Cutting planes from counting electrons and coupling spins: 7 electrons in 6 orbitals of NiC⁻ at 1.77 Å

NiC⁻, with its nuclei 1.77 Å apart along z. We keep 7 electrons in 6 atom-centred combinations of ROHF/def2-TZVP orbitals of the doublet, and freeze the other 28. They are 1 = s(C), 2 = dz²(Ni→C), 3 = sp(C→Ni), 4 = s(Ni), 5 = py(C), 6 = px(C).

H = Σ h_pq E_pq + ½ Σ (pq|rs)(E_pq E_rs − δ_qr E_ps), where E_pq = a_p†a_q + b_p†b_q, and a and b annihilate up and down electrons. Our bounds are for this finite model, defined by these rounded integrals, with h_pq = h_qp, (pq|rs) = (qp|rs) = (rs|pq) and all others zero. Repulsion integrals under 3 were replaced by their mean field. All energies are in millihartree.
h11 = −2578, h22 = −1947, h33 = −2765, h44 = −1386, h55 = −2372, h66 = −2516, h12 = −82, h13 = −217, h14 = −158, h23 = −245, h24 = 146, h34 = −188
(11|11) = 592, (11|22) = 240, (11|33) = 460, (11|44) = 181, (11|55) = 484, (11|66) = 535, (22|22) = 919, (22|33) = 391, (22|44) = 363, (22|55) = 295, (22|66) = 299, (33|33) = 676, (33|44) = 236, (33|55) = 498, (33|66) = 541, (44|44) = 272, (44|55) = 207, (44|66) = 206, (55|55) = 501, (55|66) = 492, (66|66) = 602
(12|12) = 3, (13|13) = 35, (14|14) = 6, (15|15) = 79, (16|16) = 92, (23|23) = 14, (24|24) = 39, (34|34) = 6, (35|35) = 44, (36|36) = 46, (45|45) = 7, (46|46) = 4, (56|56) = 27
(11|12) = 24, (11|13) = −35, (11|14) = 40, (11|23) = 7, (11|24) = −14, (11|34) = 18, (22|12) = −28, (22|13) = 34, (22|14) = −5, (22|23) = −15, (22|24) = −147, (22|34) = 29, (33|12) = 10, (33|13) = 54, (33|14) = 27, (33|23) = 41, (33|24) = −37, (33|34) = 38, (44|12) = −10, (44|13) = 16, (44|14) = −10, (44|23) = −5, (44|24) = −24, (44|34) = 6, (55|12) = 13, (55|13) = 20, (55|14) = 31, (55|23) = 16, (55|24) = −22, (55|34) = 27, (66|12) = 16, (66|13) = 20, (66|14) = 35, (66|23) = 17, (66|24) = −23, (66|34) = 29
(12|13) = −5, (12|14) = 3, (12|24) = 4, (13|14) = −3, (13|23) = 7, (13|24) = −4, (13|34) = 6, (14|34) = 3, (15|25) = 4, (15|35) = 31, (15|45) = 15, (16|26) = 4, (16|36) = 34, (16|46) = 14, (23|24) = 3, (23|34) = 4, (24|34) = −8, (25|35) = 3, (35|45) = 10, (36|46) = 8

How far can a lower bound on the energy E of the lowest doublet be raised by linear inequalities that can be derived by hand, with no new matrix conditions? The variational 2-RDM (two-electron reduced density matrix) lower bound, or bootstrap, is a semidefinite program. Its unknowns are the one- and two-body moments (expectation values), and it minimizes ⟨H⟩ under conditions that the true state meets. The moments that it finds, the minimizer, need not be those of any state. They can be taken real, and averaged over spin rotations and the changes of orbitals' signs that leave H unchanged. For an open shell, averaging over rotations makes the program smaller but the bound weaker. We start with the sum rules ⟨N⟩ = 7, ⟨E_pq N⟩ = 7⟨E_pq⟩ and ⟨S²⟩ = ¾, and with ⟨O†O⟩ ≥ 0 for every O that removes two electrons (the P condition), adds two (Q) or moves one (G). At each step we try several further conditions, and keep the cheapest that gains at least two thirds as much as the best.

For orbital 1, say, n1 = E11, m1 = 2 − n1, q1 = n1 − 1, S1 is its spin, and z1 and s1 project on zero and single occupation. A configuration lists the number of electrons in each orbital. The upper bound comes from a truncated configuration-interaction (CI) trial state, here CI in the configurations 202210, 211210, 220210, 212110, 002212, 011212, 222010 and 221110, at −8846.270. Its main configurations, with their weights rounded down, are 202210 54.8%, 211210 39.4%, 220210 1.8%, 002212 1.1%, 212110 1.0%, 011212 0.70%. We build several such states with the help of full CI, which is affordable here, and pick one with a small error. Full CI also guides the search, by showing how much is left to gain. Numbers are computed in floating point unless they are called proved. Proved bounds are rounded outwards. Unproved energies and gains can be off by 1 in their last digit, as we round them so that they add up. Working uses the printed numbers, an expectation value given without working uses the unrounded moments, and a 0 may be a small number rounded.

Step 1. P, Q and G give −8868.765, which leaves a gap of 22.495. We show a few of the moments, rounded, in units of 10⁻³. We mostly pick ones that differ a lot from the trial state's, or that a test below depends on.
moment | meaning | trial state | minimizer
n6 | electrons in px(C) | 36 | 313
z1 | s(C) empty | 18 | 24
S1·S5 | spin correlation of s(C) and py(C) | 0 | 24
S4·S5 | spin correlation of s(Ni) and py(C) | 0 | −100
S4·S6 | spin correlation of s(Ni) and px(C) | 0 | −108
E31 | an electron from s(C) to sp(C→Ni) | 0 | 75
E34 | an electron from s(Ni) to sp(C→Ni) | 60 | 73
Against the trial state, the minimizer changes the terms of H that move no electrons by +4.65. Among the others, it saves most on moving an electron from s(C) to sp(C→Ni) (−18.70).

To find the numbered tests, we scan thousands of simple inequalities at the minimizer, and pick a few that it breaks, favouring short ones with a large estimated gain.

(1) The spin of py(C) can couple to s(C) only while that holds one electron, and S1·S5 is −¾ in a singlet and ¼ in a triplet. So S1·S5 ≤ ¼ s1.
⟨¼ s1 − S1·S5⟩ = ¼(56) − 24 = −10, which is impossible. The trial state gives 0.

(2) While s(Ni) holds one electron, the other orbitals have spin 0 or 1, to make ½ in all. Then S4·S = ½(S² + S4² − (S − S4)²) is ¾ or −¼. So S4·S ≥ −¼ s4.
⟨S4·S⟩ = ⟨¾ s4 + S1·S4 + S2·S4 + S3·S4 + S4·S5 + S4·S6⟩ = ¾(146) + (−14) + 16 + (−38) + (−100) + (−108) = −134.5
⟨¼ s4 + S4·S⟩ = ¼(146) + (−134.5) = −98, which is impossible. The trial state gives 3.1.

(3) The spin of s(Ni) can't pair fully with py(C) and px(C) at once. They have spin j ≤ 1, and its product with a spin ½ is at least −(j + 1)/2. So S4·(S5 + S6) ≥ −s4.
⟨s4 + S4·S5 + S4·S6⟩ = 146 + (−100) + (−108) = −62, which is impossible. The trial state gives 13.5. Mixing in 62/75.5 ≈ 82% of the trial state would repair it, so alone it can close at most that much of the gap.

A condition's cost is its number of Lagrange multipliers: one for an equation or inequality, and r(r + 1)/2 for each spin block with r rows, which makes 2034 for P, Q and G. Its gain is the rise in the bound when we add it and solve again.
condition | cost | gain
(1) alone | 1 | 0.410
(2) alone | 1 | 1.479
(3) alone | 1 | 0.637
(1), (2) and (3) | 3 | 1.836
(2) for every choice of orbitals | 6 | 1.515
(1) for every choice of orbitals | 30 | 0.410
(3) for every choice of orbitals | 60 | 0.637
We keep (2) alone, and the gap falls to 21.016.

Step 2.
moment | meaning | trial state | minimizer
n6 | electrons in px(C) | 36 | 241
S2·S3 | spin correlation of dz²(Ni→C) and sp(C→Ni) | −298 | −369
S2·S5 | spin correlation of dz²(Ni→C) and py(C) | −31 | −130
S4·S6 | spin correlation of s(Ni) and px(C) | 0 | −93
E31 | an electron from s(C) to sp(C→Ni) | 0 | 58

(4) W = 8 S2·S3 + 3 S2·S5 vanishes unless dz²(Ni→C) has an unpaired electron. If only orbital 3 has one too, W ≥ −6, and if only 5 has, W ≥ −9/4. If both have, W is 11/4 in the quartet and −25/4 or ¾ in the doublets. So W ≥ −(25/4) s2.
⟨(25/4) s2 + 8 S2·S3 + 3 S2·S5⟩ = (25/4)(518) + 8(−369) + 3(−130) = −104.5, which is impossible. The trial state gives 99. So alone it can close at most 104.5/203.5 ≈ 51% of the gap.

(5) Let T = S2 + S3, the spin of dz²(Ni→C) and sp(C→Ni), and R = S − T. They must couple to spin ½, so T·S = ½(S² + T² − R²) is 0 if T² = 0, and otherwise has these ranges: T² = ¾, −¼ to ¾; T² = 2, −½ to 1. So T² + 3 T·S ≥ 0.
⟨T²⟩ = ⟨¾ s2 + ¾ s3 + 2 S2·S3⟩ = ¾(518) + ¾(504) + 2(−369) = 28.5
⟨T·R⟩ = ⟨S1·S2 + S2·S4 + S2·S5 + S2·S6 + S1·S3 + S3·S4 + S3·S5 + S3·S6⟩ = −11 + 19 + (−130) + (−40) + (−1) + (−34) + 77 + 35 = −85
With T·S = T² + T·R, ⟨T² + 3 T·S⟩ = ⟨4 T² + 3 T·R⟩ = 4(28.5) + 3(−85) = −141, which is impossible. The trial state gives 26.4. So alone it can close at most 141/167.4 ≈ 84% of the gap.

(6) An odd number of electrons in dz²(Ni→C), sp(C→Ni) and py(C) leaves a net spin. With Y = q2 + q3 − q5 and T = S2 + S3 + S5, Y + 2Tz is odd, so its square is at least 1, and averaging over rotations gives 3Y² + 4T² ≥ 3.
⟨Y²⟩ = ⟨3 − s2 − s3 − s5 + 2 q2q3 − 2 q2q5 − 2 q3q5⟩ = 3000 − 518 − 504 − 961 + 2(−471) − 2(13) − 2(−1) = 51
⟨T²⟩ = ⟨¾ s2 + ¾ s3 + ¾ s5 + 2 S2·S3 + 2 S2·S5 + 2 S3·S5⟩ = ¾(518) + ¾(504) + ¾(961) + 2(−369) + 2(−130) + 2(77) ≈ 643
⟨3Y² + 4T² − 3⟩ = 3(51) + 4(643) − 3000 = −275, which is impossible. The trial state gives 157. So alone it can close at most 275/432 ≈ 64% of the gap.

A triangle inequality says that the probabilities of an occupation pattern on three spin orbitals and of its opposite have a nonnegative sum.
condition | cost | gain
(4) alone | 1 | 0.335
(5) alone | 1 | 0.701
(6) alone | 1 | 0.485
(3) alone | 1 | 0.000
(4), (5) and (6) | 3 | 0.831
(5) for every choice of orbitals | 15 | 0.701
(6) for every choice of orbitals | 60 | 0.485
(3) for every choice of orbitals | 60 | 0.000
(4) for every choice of orbitals | 120 | 0.335
all triangle inequalities | 440 | 0.591
The last addition has cut the gain of (3) from 0.637 to 0.000. We keep (5) alone, and the gap falls to 20.315.

Step 3.
moment | meaning | trial state | minimizer
m4 | holes in s(Ni) | 26 | 170
n6 | electrons in px(C) | 36 | 207
q3 | excess electrons in sp(C→Ni) | 557 | 447
S1·S5 | spin correlation of s(C) and py(C) | 0 | 17
E31 | an electron from s(C) to sp(C→Ni) | 0 | 57

(7) W = S1·S2 − 3 S1·S5 vanishes unless s(C) has an unpaired electron. If only orbital 2 has one too, W ≥ −¾, and if only 5 has, W ≥ −¾. If both have, W is −½ in the quartet and ½ ± ½√13 in the doublets. So, rounding down, W ≥ −(11/8) s1.
⟨(11/8) s1 + S1·S2 − 3 S1·S5⟩ = (11/8)(28) + (−7) − 3(17) = −19.5, which is impossible. The trial state gives 0.

(8) An odd number of electrons in dz²(Ni→C), sp(C→Ni) and s(Ni) leaves a net spin. With Y = q2 + q3 − m4 + 1 and T = S2 + S3 + S4, Y + 2Tz is odd, so 3Y² + 4T² ≥ 3.
⟨Y²⟩ = ⟨3 + 2 q2 + 2 q3 − m4 − s2 − s3 + 2 z4 + 2 q2q3 − 2 q2m4 − 2 q3m4⟩ = 3000 + 2(−436) + 2(447) − 170 − 511 − 511 + 2(10) + 2(−471) − 2(27) − 2(23) = 808
⟨T²⟩ = ⟨¾ s2 + ¾ s3 + ¾ s4 + 2 S2·S3 + 2 S2·S4 + 2 S3·S4⟩ = ¾(511) + ¾(511) + ¾(150) + 2(−366) + 2(16) + 2(−30) = 119
⟨3Y² + 4T² − 3⟩ = 3(808) + 4(119) − 3000 = −100, which is impossible. The trial state gives 23.6. So alone it can close at most 100/123.6 ≈ 81% of the gap.

(9) X = m4 − q2 − q3, or 4 less the electrons in dz²(Ni→C), sp(C→Ni) and s(Ni), takes integer values, so X² ≥ X.
⟨X⟩ = ⟨m4 − q2 − q3⟩ = 170 − (−436) − 447 = 159
⟨X²⟩ = ⟨2 + m4 − s2 − s3 + 2 z4 + 2 q2q3 − 2 q2m4 − 2 q3m4⟩ = 2000 + 170 − 511 − 511 + 2(10) + 2(−471) − 2(27) − 2(23) = 126
⟨½X(X − 1)⟩ = ½(126) − ½(159) = −16.5, which is impossible. The trial state gives 0.

condition | cost | gain
(7) alone | 1 | 0.098
(8) alone | 1 | 0.095
(9) alone | 1 | 0.446
(7), (8) and (9) | 3 | 0.534
(8) for every choice of orbitals | 20 | 0.095
(9) for every choice of orbitals | 20 | 0.446
(6) for every choice of orbitals | 60 | 0.100
(7) for every choice of orbitals | 120 | 0.098
all triangle inequalities | 440 | 0.210
We keep (9) alone, and the gap falls to 19.869.

Step 4.
moment | meaning | trial state | minimizer
n6 | electrons in px(C) | 36 | 205
S1·S5 | spin correlation of s(C) and py(C) | 0 | 16
S2·S3 | spin correlation of dz²(Ni→C) and sp(C→Ni) | −298 | −364
S5·S6 | spin correlation of py(C) and px(C) | 0 | 44
E31 | an electron from s(C) to sp(C→Ni) | 0 | 58
Against the trial state, the minimizer changes the terms of H that move no electrons by +2.16. Among the others, it saves most on moving an electron from s(C) to sp(C→Ni) (−13.69), then a pair from sp(C→Ni) to px(C) (−4.99).

(10) The spin of py(C) can couple to px(C) only while that holds one electron. So S5·S6 ≤ ¼ s6.
⟨¼ s6 − S5·S6⟩ = ¼(149) − 44 = −6.75, which is impossible. The trial state gives 0.

(11) W = 5 S2·S3 − 3 S3·S5 vanishes unless sp(C→Ni) has an unpaired electron. If only orbital 2 has one too, W ≥ −15/4, and if only 5 has, W ≥ −¾. If both have, W is ½ in the quartet and −4 or 3 in the doublets. So W ≥ −4 s3.
⟨4 s3 + 5 S2·S3 − 3 S3·S5⟩ = 4(501) + 5(−364) − 3(81) = −59, which is impossible. The trial state gives 43. So alone it can close at most 59/102 ≈ 58% of the gap.

(12) While s(C) holds one electron, the other orbitals have spin 0 or 1, to make ½ in all. Then S1·S = ½(S² + S1² − (S − S1)²) is ¾ or −¼. So S1·S ≤ ¾ s1.
⟨S1·S⟩ = ⟨¾ s1 + S1·S2 + S1·S3 + S1·S4 + S1·S5 + S1·S6⟩ = ¾(28) + (−7) + 1 + (−5) + 16 + 6 = 32
⟨¾ s1 − S1·S⟩ = ¾(28) − 32 = −11, which is impossible. The trial state gives 0.

condition | cost | gain
(10) alone | 1 | 0.043
(11) alone | 1 | 0.272
(12) alone | 1 | 0.077
(12) for every choice of orbitals | 6 | 0.077
(10) for every choice of orbitals | 30 | 0.283
(6) for every choice of orbitals | 60 | 0.101
(11) for every choice of orbitals | 120 | 0.272
all triangle inequalities | 440 | 0.101
We keep (11) alone, and the gap falls to 19.597.

Step 5.
moment | meaning | trial state | minimizer
m4 | holes in s(Ni) | 26 | 164
n6 | electrons in px(C) | 36 | 201
z1 | s(C) empty | 18 | 23
S1·S5 | spin correlation of s(C) and py(C) | 0 | 18
E31 | an electron from s(C) to sp(C→Ni) | 0 | 61

(13) W = S1·S4 − 3 S1·S5 vanishes unless s(C) has an unpaired electron. If only orbital 4 has one too, W ≥ −¾, and if only 5 has, W ≥ −¾. If both have, W is −½ in the quartet and ½ ± ½√13 in the doublets. So, rounding down, W ≥ −(11/8) s1.
⟨(11/8) s1 + S1·S4 − 3 S1·S5⟩ = (11/8)(32) + (−7) − 3(18) = −17, which is impossible. The trial state gives 0.

condition | cost | gain
(13) alone | 1 | 0.083
(10) for every choice of orbitals | 30 | 0.277
(6) for every choice of orbitals | 60 | 0.090
(13) for every choice of orbitals | 120 | 0.098
We keep (10) for every choice of orbitals, and the gap falls to 19.320.

Erdahl's T1 condition is ⟨O†O + OO†⟩ ≥ 0 for any sum O of products of three annihilators. The three-body terms cancel. T2 is like T1, but for products of a creator followed by two annihilators. T2′ extends T2 by letting each of its two squares add its own single annihilators, on any of the same orbitals, to O.
These five additions cost 34, and close 14% of the gap. Leaving out each addition in turn would lose 2.471, 0.984, 0.715, 0.266 and 0.277. For comparison, P, Q and G would leave 11.855 with all of T1 at a cost of 2695, or 4.645 with all of T2′ at a cost of 30201. On top of all of T2′, our inequalities would still gain 0.009, so it doesn't imply them all.

For the member of the multiplet with Sz = S, which S₊ annihilates, instead of the average over rotations, P, Q and G alone would cost 5772 and leave an energy gap of 13.787.

For the conditions that we kept, the Lagrange multipliers write H as a constant plus terms with nonnegative expectation values (a sum-of-squares certificate, too long to print). Rounding them and the trial state, checking in exact arithmetic and rounding the result outwards proves −8865.590 ≤ E ≤ −8846.269.
Evaluating the certificate in the trial state shows where the remaining gap is, rounded so as to add up: 1.949 in P, 4.437 in Q, 12.313 in G, 0.105 in (2), 0.239 in (5) and 0.277 in (11). The other conditions have under 0.001 each. Full CI gives −8850.581, so 4.311 of the gap is the trial state's own error.